Boundary terms in a cluster bound for the Hubbard model with correlated hopping on the sawtooth chain at n = 7/6

Spin-½ electrons move on an infinite one-dimensional lattice with sites A and B in each cell. Each cell's bonds, with the far end's cell offset in brackets, are of two types:
  α (base): A–A(1), with t = 1, κ = −0.5
  β (teeth): A–B, B–A(1), with t = 1.4, κ = −0.7
Coordination numbers are 4 for A, and 2 for B.

  H = Σ_bonds [−t T_ij + κ(X_ij + X_ji)] + Σ_sites U d_i,

with T_ij = Σ_σ (c†_iσ c_jσ + h.c.), n_i = n_i↑ + n_i↓, d_i = n_i↑ n_i↓ and X_ij = Σ_σ (c†_iσ c_jσ + h.c.) n_i,−σ. Here U = 8. There are n = 7/6 electrons per site, or 7/3 per cell, and e is the ground-state energy per site.

Take the cluster A0 B0 A1 B1 A2, with sites numbered 1 to 5 in that order. Sites are named by position, so B1 is site B of cell 1. Which equalities between the means of equivalent operators raise its lower bound on e most, starting from equal weights?

Bounds are rounded outwards (lower ones down, upper ones up). Gaps and percentages come from the printed numbers.

Averaging a ground state over the lattice's symmetries keeps its energy and gives equivalent terms equal means. So if a cluster operator h has the same total coefficient, for each type of term, as one cell of H − μ Σ n_i, then 2e − (7/3)μ = ⟨h⟩, which is at least the lowest level λ of h over all sectors of particle number and Sᶻ. Each bound has its own best μ, and a cluster's means refer to a mixture of the lowest states of h with the right density. The cluster has the bonds α 13 35, β 12 23 34 45. Equal weights give
  h = −0.5(T_13 + T_35) − 0.7(T_12 + T_23 + T_34 + T_45) + (8/3)(d_1 + d_3 + d_5) + 4(d_2 + d_4) − 0.25(X_13 + X_31 + X_35 + X_53) − 0.35(X_12 + X_21 + X_23 + X_32 + X_34 + X_43 + X_45 + X_54) − μ[(1/3)(n_1 + n_3 + n_5) + 0.5(n_2 + n_4)],
and e ≥ −0.7277 at μ ≈ 5.11. The largest sector has 100 states. Some of the means that should agree are (uncertified)
  X_13 0.588, X_31 0.389;
  T_12 0.611, T_23 0.988;
  X_21 0.495, X_23 0.719;
  n_1 1.193, n_3 1.068.

Upper bounds come from trial states. Uncorrelated sites, filled at random so as to minimize just the on-site terms, have energy 4/3. A Hartree–Fock state in a tripled cell (local spins up to 0.37, a net spin of 0.04 per site, densities that differ by up to 0.22 on equivalent sites) gives e ≤ −0.2731. Matrix-product states of bond dimension 16, 40 and 100 give e ≤ −0.5139, −0.5171 and −0.5178. A gap is the distance from a lower bound to −0.5178, relative to the energy 4/3 + 0.5178 ≈ 1.8511 gained over the uncorrelated sites.

If operators F and G are equivalent in the lattice, a multiple of F − G may be added to h, and the best one forces ⟨F⟩ = ⟨G⟩. Below, operators are averaged over the permutations generated by (1 5)(2 4). We write S_i for the spin at i, Y_ij = Σ_σ (c†_iσ c_jσ + h.c.)(n_i,−σ − n_j,−σ)², S_ij = ½ c†_i σ c_j + h.c. (σ being the Pauli matrices) and R_kij = c†_k↑ c†_k↓ (c_i↓ c_j↑ + c_j↓ c_i↑) + h.c. For the five types of operator whose means disagree most, among simple ones on up to three orbitals, imposing just the most violated relation gives
  n_1 T_23 − n_3 T_12, with mean 0.535: e ≥ −0.6857;
  Y_23 − Y_12, with mean 0.430: e ≥ −0.6828;
  T_23 − T_12, with mean 0.377: e ≥ −0.6868;
  X_23 − X_21, with mean 0.224: e ≥ −0.6872;
  n_3 S_1·S_2 − n_1 S_2·S_3, with mean 0.211: e ≥ −0.6885.
Each step below makes such trials and keeps the best, reoptimizing all coefficients. An arrow is a translation, and ~ another symmetry.
step | F | G | their sites | ⟨F⟩, ⟨G⟩ before | both after | lower bound | its rise as a share of the starting gap
1 | Y_23 | Y_12 | B0 A1 ~ A0 B0 | 0.635, 0.205 | 0.444 | −0.6828 | 21%
2 | X_13 | X_31 | A0 A1 ~ A1 A0 | 0.497, 0.390 | 0.442 | −0.6629 | 9.5%
3 | n_2 d_3 | n_2 d_1 | B0 A1 ~ B0 A0 | 0.259, 0.158 | 0.193 | −0.6431 | 9.4%
4 | X_12 | X_32 | A0 B0 ~ A1 B0 | 0.637, 0.474 | 0.493 | −0.6023 | 19%
5 | n_2 n_3 | n_1 n_2 | B0 A1 ~ A0 B0 | 1.295, 1.275 | 1.283 | −0.5994 | 1.4%
6 | R_312 | R_123 | A1 A0 B0 ~ A0 B0 A1 | 0.059, 0.032 | 0.051 | −0.5969 | 1.2%
7 | n_1 d_3 | n_3 d_1 | A0 A1 ~ A1 A0 | 0.218, 0.213 | 0.217 | −0.5957 | 0.6%
8 | d_1 S_2·S_3 | d_3 S_1·S_2 | A0 B0 A1 ~ A1 A0 B0 | 0.017, 0.013 | 0.015 | −0.5956 | 0.05%
9 | n_3 S_1·S_2 | n_1 S_2·S_3 | A1 A0 B0 ~ A0 B0 A1 | −0.061, −0.070 | −0.063 | −0.5952 | 0.2%
10 | X_21 | X_23 | B0 A0 ~ B0 A1 | 0.592, 0.582 | 0.585 | −0.5946 | 0.3%
11 | S_1·S_23 | S_3·S_12 | A0 B0 A1 ~ A1 A0 B0 | −0.099, −0.105 | −0.103 | −0.5944 | 0.1%

Steps 1, 3, 5, 6, 7, 8, 9 and 11 bring in operators that h did not contain. Rounded to three decimals, the final certificate, at μ = 6.428, adds to h
  0.21(Y_23 − Y_12) + 0.46(X_13 − X_31) + 0.866(n_2 d_3 − n_2 d_1) + 0.753(X_12 − X_32) − 0.284(n_2 n_3 − n_1 n_2) + 0.064(R_312 − R_123) + 1.048(n_1 d_3 − n_3 d_1) + 1.13(d_1 S_2·S_3 − d_3 S_1·S_2) + 0.691(n_3 S_1·S_2 − n_1 S_2·S_3) + 0.363(X_21 − X_23) + 0.17(S_1·S_23 − S_3·S_12).
With 0, 1, 2, … electrons the lowest levels are about 0.00, −4.25, −8.82, −12.22, −15.08, −16.188, −16.187, −16.187, −15.82, −14.50, −9.71. The proved minimum gives e ≥ [−16.1876 + 6.428 × 7/3]/2 ≥ −0.5945. A separate certificate, not shown, has less rounded coefficients, and its own minimum over all particle numbers gives −0.5944.

Optimizing the weights of H's terms imposes 6 relations and gives −0.5970. Whole families, with P_ij = c†_i↑ c†_i↓ c_j↓ c_j↑ + h.c., add to that:
family | more relations | lower bound | share of that gap closed
+ S_i·S_j | 1 | −0.5958 | 1.5%
+ P_ij | 1 | −0.5962 | 1.0%
+ n_i d_j | 3 | −0.5964 | 0.8%
+ n_k S_i·S_j | 1 | −0.5964 | 0.8%
+ S_k·S_ij | 1 | −0.5965 | 0.6%
+ Y_ij | 1 | −0.5968 | 0.3%
+ d_k T_ij | 1 | −0.5969 | 0.1%
+ d_i d_j | 1 | −0.5969 | 0.1%
+ R_kij | 1 | −0.5969 | 0.1%
+ the families on up to two orbitals together | 8 | −0.5948 | 2.8%
+ the families on up to three orbitals together | 14 | −0.5928 | 5.3%
The first eight families' largest mismatches at the optimized weights are S_1·S_2 −0.070 against S_2·S_3 −0.082; P_12 0.045 against P_23 0.041; n_3 d_2 0.182 against n_1 d_2 0.180; n_3 S_1·S_2 −0.054 against n_1 S_2·S_3 −0.065; S_3·S_12 −0.096 against S_1·S_23 −0.107; Y_23 0.412 against Y_12 0.405; d_3 T_12 0.062 against d_1 T_23 0.057; d_2 d_3 0.010 against d_1 d_2 0.009.
The families n_i n_j, d_k S_i·S_j and n_k T_ij, with three relations in all, gain next to nothing alone and have no row. The last row took 0.6 s from a warm start, and the eleven chosen relations reach 99% of its gain over their starting point.

The gap 0.0750 of the best bound splits among the terms of H by the difference of their uncertified means:
term | coefficient per site | mean in the bound | in the best trial state | part of the gap
d_i on A | 4 | 0.22054 | 0.22640 | 0.0234
d_i on B | 4 | 0.21537 | 0.22647 | 0.0444
T_ij on α bonds | −0.5 | 0.66587 | 0.32901 | 0.1684
X_ij on α bonds | −0.5 | 0.46160 | 0.27664 | 0.0925
T_ij on β bonds | −1.4 | 0.73746 | 0.86892 | −0.1840
X_ij on β bonds with i on A | −0.7 | 0.47355 | 0.55271 | −0.0554
X_ij on β bonds with i on B | −0.7 | 0.58398 | 0.60448 | −0.0144
These approximate parts add up to 0.0749.

Result: −0.5928 ≤ e ≤ −0.5178, a gap of 4.1%. The lower bound comes from adding the families on up to three orbitals together, by a separate certificate that is not shown. The best mean-field energy found, −0.2731, is too high by 0.2447 to 0.3197.